Delsarte–Yudin and Cohn–Woo three-point bounds for 79 particles on the sphere S¹⁰ with the exponential repulsion exp(−3r)

N = 79 classical particles lie on the unit sphere in ℝ¹¹, and r is the chord between two. The energy E sums exp(−3r) over all 3081 pairs, and E₀ is its minimum.

Bounds are rounded outwards (lower ones down, upper ones up). The percentages that pairs and triples leave or close come from the printed bounds.

Write exp(−3r) as f(t), with t = x·y = 1 − r²/2. The zonal polynomials of S¹⁰ are P₁ = t, P₂ = (11t² − 1)/10, P₃ = (13t³ − 3t)/10, P₄ = (65t⁴ − 26t² + 1)/40, P₅ = (17t⁵ − 10t³ + t)/8, … By the addition theorem, each structure factor S_k = 1 + (2/79) Σ_pairs P_k(t) is a sum of squares. For h = Σ c_k P_k,
E = 3120.5 c₀ − 39.5 h(1) + Σ_pairs (f − h) + 39.5 Σ_(k≥1) c_k S_k,
so E₀ ≥ 3120.5 c₀ − 39.5 h(1) if h ≤ f and c₁, c₂, … ≥ 0.

Where should h touch f? The uniform moments are ⟨t^j⟩ = 0, 1/11, 0, 3/143, 0, … If S₁ to S_m vanished, a particle's 78 partners would have Σ t^j = 79⟨t^j⟩ − 1 = −1, 68/11, −1, 94/143, −1, … up to j = m. Rule m, the Gauss or Radau quadrature for these sums, puts w partners at each root t of a polynomial. As f's derivatives are nonnegative, its Hermite interpolant there is an h ≤ f. Each has c_k ≥ 0, and proves E₀ ≥ 39.5 Σ w f. The last column is the rule's own 1 + Σ w P_(m+1)(t), which no real configuration can make negative. All entries are calculated from the unrounded t and w.
m | polynomial | t (w) | f(t) | lower bound | S_(m+1)
1 | 78t + 1 | −0.013 (78) | 0.01399 | 43.08 | −6.8
2 | (t + 1)(847t − 57) | −1 (5.86), 0.067 (72.14) | 0.002479, 0.01662 | 47.92 | −6.3
3 | 737t² + 110t − 57 | −0.363 (30.63), 0.213 (47.37) | 0.007066, 0.02321 | 51.985 | −0.049
4 | (t + 1)(741t² + 106t − 57) | −1 (0.05), −0.358 (30.9), 0.215 (47.05) | 0.002479, 0.007126, 0.02330 | 52.007 | 1.7
At m = 5, 26t³ + 715t² + 104t − 55 has a root outside (−1, 1). Rule 4 has S₆ = 1.6, S₇ = 0.56, S₈ = 0.82, S₉ = 1.1, S₁₀ = 1.1, and nothing negative up to k = 18, so by duality those degrees add nothing.

For an explicit h of degree 4, round the nodes to −1, −0.4, −0.4, 0.2, 0.2 (doubled where h is tangent). Calculated unrounded and shown to 6 decimals, f's divided differences are
order 0: 0.002479, 0.006605, 0.006605, 0.022489, 0.022489
order 1: 0.006877, 0.011841, 0.026474, 0.053337
order 2: 0.008274, 0.024387, 0.044773
order 3: 0.013427, 0.033976
order 4: 0.017124
h = 0.002479 + 0.006877(t + 1) + 0.008274(t + 1)(t + 0.4) + 0.013427(t + 1)(t + 0.4)² + 0.017124(t + 1)(t + 0.4)²(t − 0.2)
= 0.014266 + 0.030803t + 0.042718t² + 0.040826t³ + 0.017124t⁴
= 0.018508 + 0.040224 P₁ + 0.045061 P₂ + 0.031404 P₃ + 0.010538 P₄.
Here f − h = (t + 1)(t + 0.4)²(t − 0.2)² f⁽⁵⁾(ξ)/120 ≥ 0, h(1) = 0.14574 and E₀ ≥ 51.99.

Could real particles follow rule 4? Call its shells A, B, C. The polynomials ℓ_a = Σ ℓ_ak P_k that are 1 on shell a and 0 on the others are 0.0179 + 0.1834 P₁ + 1.1655 P₂, 0.3371 − 2.1346 P₁ − 2.4717 P₂, 0.645 + 1.9512 P₁ + 1.3063 P₂. Sums of their products would be uniform averages, so a pair in shell c, at t, would carry 79 Σ ℓ_ak ℓ_bk P_k(t)/n_k − ℓ_a(1)δ_bc − ℓ_b(1)δ_ac triangles with the other sides a and b, where n_k = 1, 11, 65 counts harmonics. The table uses the unrounded t and ℓ, and takes each triangle on one of its sides.
ab on c | Gram determinant | count
AA on A | −4 | −1.299
AB on A | −1.844 | 4.057
AC on A | −0.616 | −3.708
BB on A | −0.513 | −16.321
BC on A | −0.02 | 43.165
CC on A | −0.185 | 7.592
BB on B | 0.524 | 6.107
BC on B | 0.753 | 23.821
CC on B | 0.746 | 23.159
CC on C | 0.881 | 30.83
The count is negative for AA on A, AC on A and BB on A. The count is positive, although a negative determinant forbids the triangle, for AB on A, BC on A and CC on A.

For three distinct particles x, y, z let u = x·y, v = x·z, p = y·z − uv and q = (1 − u²)(1 − v²). The zonal polynomials of the azimuths about x become Q₀ = 1, Q₁ = p, Q₂ = (10p² − q)/9, Q₃ = (4p³ − pq)/3, Q₄ = (56p⁴ − 24p²q + q²)/33, Q₅ = (224p⁵ − 140p³q + 15pq²)/99, … Averaged over triples, M_k[i, j] = 77⟨u^i v^j Q_k⟩ + ⟨u^(i+j) (1 − u²)^k⟩ is positive semidefinite, by the same addition theorem, and the Gram determinant requires q ≥ p². A semidefinite program adds this up to total degree D, and interval arithmetic verifies its bound.
D | moments | nearest shells t (w) with w > 0.06, uncertified | lower bound | seconds
8 | 40 | −0.36 (30.9), 0.21 (47) | 52.010 | 0.7
10 | 66 | −0.78 (0.1), −0.36 (29.8), −0.23 (1.2), 0.22 (46.9) | 52.014 | 0.4
12 | 101 | −0.43 (6.8), −0.33 (24.3), 0.06 (1), 0.22 (46) | 52.019 | 7.0
14 | 146 | −0.49 (1.1), −0.37 (24.6), −0.27 (5.5), 0.2 (28.9), 0.23 (17.9) | 52.020 | 13
16 | 203 | …, −0.39 (19), −0.3 (12.1), 0.12 (1), 0.22 (45.3), 0.31 (0.5) | no gain | 28

The best of 1000 numerical descents has, numerically, 14 kinds of site, with t from −0.77 to 0.390. Its verified energy gives 52.020 ≤ E₀ ≤ 52.247. Random positions average 59.369, so the correlation energy (the amount that the upper bound saves) is 7.122. Pairs alone leave 3.4% of the correlation energy. Triples close 1.3% of that at D = 8, 2.9% at D = 10, 5.0% at D = 12, 5.4% at D = 14 and 5.4% at D = 16, leaving 3.2%.

At D = 12 the gain over pairs (uncertified) falls to 31% without M₁, 41% without M₂ and 25% without M₃. It stays above 95% without any one of q ≥ p², M₀, M₄ and M₅. These tests don't cover the other constraints. At D = 16, S₁ to S₆ are 0, 0, 0, 0.0031, 1.7, 1.6 in the relaxed optimum (where 0 means under 10⁻⁴) and 2.3×10⁻⁷, 0.0023, 0.032, 0.19, 1.6, 1.4 in the trial. On the trial, the certificate's slack comes from M₃ (47%), M₂ (19%), penalized triangles (16%), M₄ (10%) and smaller terms (8%). No pair's slack can exceed the gap, so interval bounds on it show that a ground state has every r ≥ 0.07.